Barta's rule for hard-core bosons on a strip of three triangles

The bonds ⟨ij⟩ are 1–2, 1–3, 2–3, 2–4, 3–4, 3–5, 4–5. N bosons, at most one to a site, have H = Σ [V nᵢnⱼ + t(bᵢ†bⱼ + bⱼ†bᵢ)]. Does Barta's rule, that E₀ ≥ min Hψ/ψ for positive ψ, apply to the lowest level E₀ of the sector named? Enclose that level.
  (a) N = 2; t = 2 on 1–2, 2–4, 4–5 and 1 elsewhere; V = 8 on 1–3, 2–4, 3–5 and −2 elsewhere; odd under the site swap (1 5)(2 4)
  (b) N = 2; t = 1; V = 1 on 2–4 and 8 elsewhere; even under the site swap (1 5)(2 4)
  (c) N = 2; t = 2 on 1–3, 2–4, 3–5 and 1 elsewhere; V = −4 on 1–2, 2–4, 4–5 and 8 elsewhere; odd under the site swap (1 5)(2 4)

Bounds are rounded outwards (lower ones down, upper ones up). Percentages come from the rounded numbers as printed.

(a) The amplitudes (with their weights) are ψ₁ on 11000 (2), ψ₂ on 10100 (2), ψ₃ on 10010 (2), ψ₄ on 01100 (2). Configurations unrelated to these vanish in this sector. The weight w counts the configurations that share an amplitude, up to a sign. H is symmetric for the squared norm Σ wψ², and ⟨H⟩ = Σ wψ(Hψ)/Σ wψ². Now
  (Hψ)₁ = −2ψ₁ + ψ₂ + 2ψ₃ + ψ₄
  (Hψ)₂ = ψ₁ + 8ψ₂ + ψ₃ + 2ψ₄
  (Hψ)₃ = 2ψ₁ + ψ₂ − ψ₄
  (Hψ)₄ = ψ₁ + 2ψ₂ − ψ₃ − 4ψ₄
The rule needs every off-diagonal element of H to be negative or zero. Around ψ₂ → ψ₁ → ψ₃ → ψ₂ the elements are 1, 2, 1. An odd number are positive, and changing the signs of amplitudes keeps the elements' product. So they cannot all be made negative, and the rule does not apply.

For an upper bound, ψ = (−4, −1, 3, 7) has Hψ = (20, 5, −16, −37) and ⟨H⟩ = (−160 − 10 − 96 − 518)/(32 + 2 + 18 + 98) = −392/75 ≤ −5.2266. Yet (1, 3, 1, 1) goes to (4, 28, 4, 2), from which the rule would give the false E₀ ≥ 2.

Making every off-diagonal element negative can only lower E₀, as replacing ψ by |ψ| shows, and then the rule holds. That matrix maps (5, 2, 4, 8) to (−28, −9, −20, −45), so E₀ ≥ −45/8 = −5.625. Completing squares keeps the signs:
  ⟨ψ|H + 21/4|ψ⟩ = (1/10)(4ψ₁ + 8ψ₂ − 4ψ₃ + 5ψ₄)² + (1/490)(49ψ₁ − 12ψ₂ + 56ψ₃)² + (1/490)(92ψ₂ + 35ψ₃)² + (1241/490)ψ₂² ≥ 0,
so E₀ ≥ −21/4.

Hence −5.25 ≤ E₀ ≤ −5.2266, a gap of 0.73% of the trial energy's depth below the best unsymmetrized configuration (at −2). Numerically (uncertified) E₀ ≈ −5.2304, so the lower bound has 84% of the slack.

(b) The amplitudes (with their weights) are ψ₁ on 11000 (2), ψ₂ on 10100 (2), ψ₃ on 10010 (2), ψ₄ on 10001 (1), ψ₅ on 01100 (2), ψ₆ on 01010 (1). Now
  (Hψ)₁ = 8ψ₁ + ψ₂ + ψ₃ + ψ₅
  (Hψ)₂ = ψ₁ + 8ψ₂ + ψ₃ + ψ₄ + ψ₅
  (Hψ)₃ = ψ₁ + ψ₂ + ψ₄ + ψ₅ + ψ₆
  (Hψ)₄ = 2ψ₂ + 2ψ₃
  (Hψ)₅ = ψ₁ + ψ₂ + ψ₃ + 9ψ₅ + ψ₆
  (Hψ)₆ = 2ψ₃ + 2ψ₅ + ψ₆
Around ψ₂ → ψ₁ → ψ₃ → ψ₂ the elements are 1, 1, 1, so again the rule does not apply.

For an upper bound, ψ = (1, 0, −9, 10, 0, 6) has Hψ = (−1, 2, 17, −18, −2, −12) and ⟨H⟩ = (−2 − 306 − 180 − 72)/(2 + 162 + 100 + 36) = −28/15 ≤ −1.8666. Yet (1, 3, 1, 1, 3, 1) goes to (15, 30, 9, 8, 33, 9), from which the rule would give the false E₀ ≥ 8.

With its off-diagonal elements made negative, H maps (1, 1, 4, 4, 1, 3) to (2, −2, −10, −10, 0, −7), so E₀ ≥ −5/2 = −2.5. Better,
  ⟨ψ|H + 2|ψ⟩ = 2(ψ₂ + ψ₃ + ψ₄)² + (1/3)(2ψ₃ + 2ψ₅ + 3ψ₆)² + (2/3)(3ψ₁ + ψ₃ + ψ₅)² + (2/7)(7ψ₁ + ψ₂)² + (1/5)(ψ₂ + 10ψ₅)² + (613/35)ψ₂² ≥ 0,
so E₀ ≥ −2.

Hence −2 ≤ E₀ ≤ −1.8666, a gap of 7.1% of the trial energy's depth below the best unsymmetrized configuration (at 0). Numerically E₀ ≈ −1.8732, so the lower bound has 95% of the slack.

(c) The amplitudes (with their weights) are ψ₁ on 11000 (2), ψ₂ on 10100 (2), ψ₃ on 10010 (2), ψ₄ on 01100 (2). Now
  (Hψ)₁ = −4ψ₁ + ψ₂ + 2ψ₃ + 2ψ₄
  (Hψ)₂ = ψ₁ + 8ψ₂ + ψ₃ + ψ₄
  (Hψ)₃ = 2ψ₁ + ψ₂ − 2ψ₄
  (Hψ)₄ = 2ψ₁ + ψ₂ − 2ψ₃ + 6ψ₄
Around ψ₂ → ψ₁ → ψ₃ → ψ₂ the elements are 1, 2, 1, so again the rule does not apply.

For an upper bound, ψ = (11, 0, −5, −3) has Hψ = (−60, 3, 28, 14) and ⟨H⟩ = (−1320 − 280 − 84)/(242 + 50 + 18) = −842/155 ≤ −5.4322. Yet (1, 3, 1, 1) goes to (3, 27, 3, 9), from which the rule would give the false E₀ ≥ 3.

With its off-diagonal elements made negative, H maps (10, 2, 5, 3) to (−58, −2, −28, −14), so E₀ ≥ −29/5 = −5.8. Better,
  ⟨ψ|H + 11/2|ψ⟩ = (1/3)(3ψ₁ + 2ψ₂ + 4ψ₃ + 4ψ₄)² + (1/51)(−2ψ₂ + 17ψ₃ − 28ψ₄)² + (3/221)(−10ψ₂ + 13ψ₄)² + (315/13)ψ₂² ≥ 0,
so E₀ ≥ −11/2.

Hence −5.5 ≤ E₀ ≤ −5.4322, a gap of 4.7% of the trial energy's depth below the best unsymmetrized configuration (at −4). Numerically E₀ ≈ −5.4403, so the lower bound has 88% of the slack.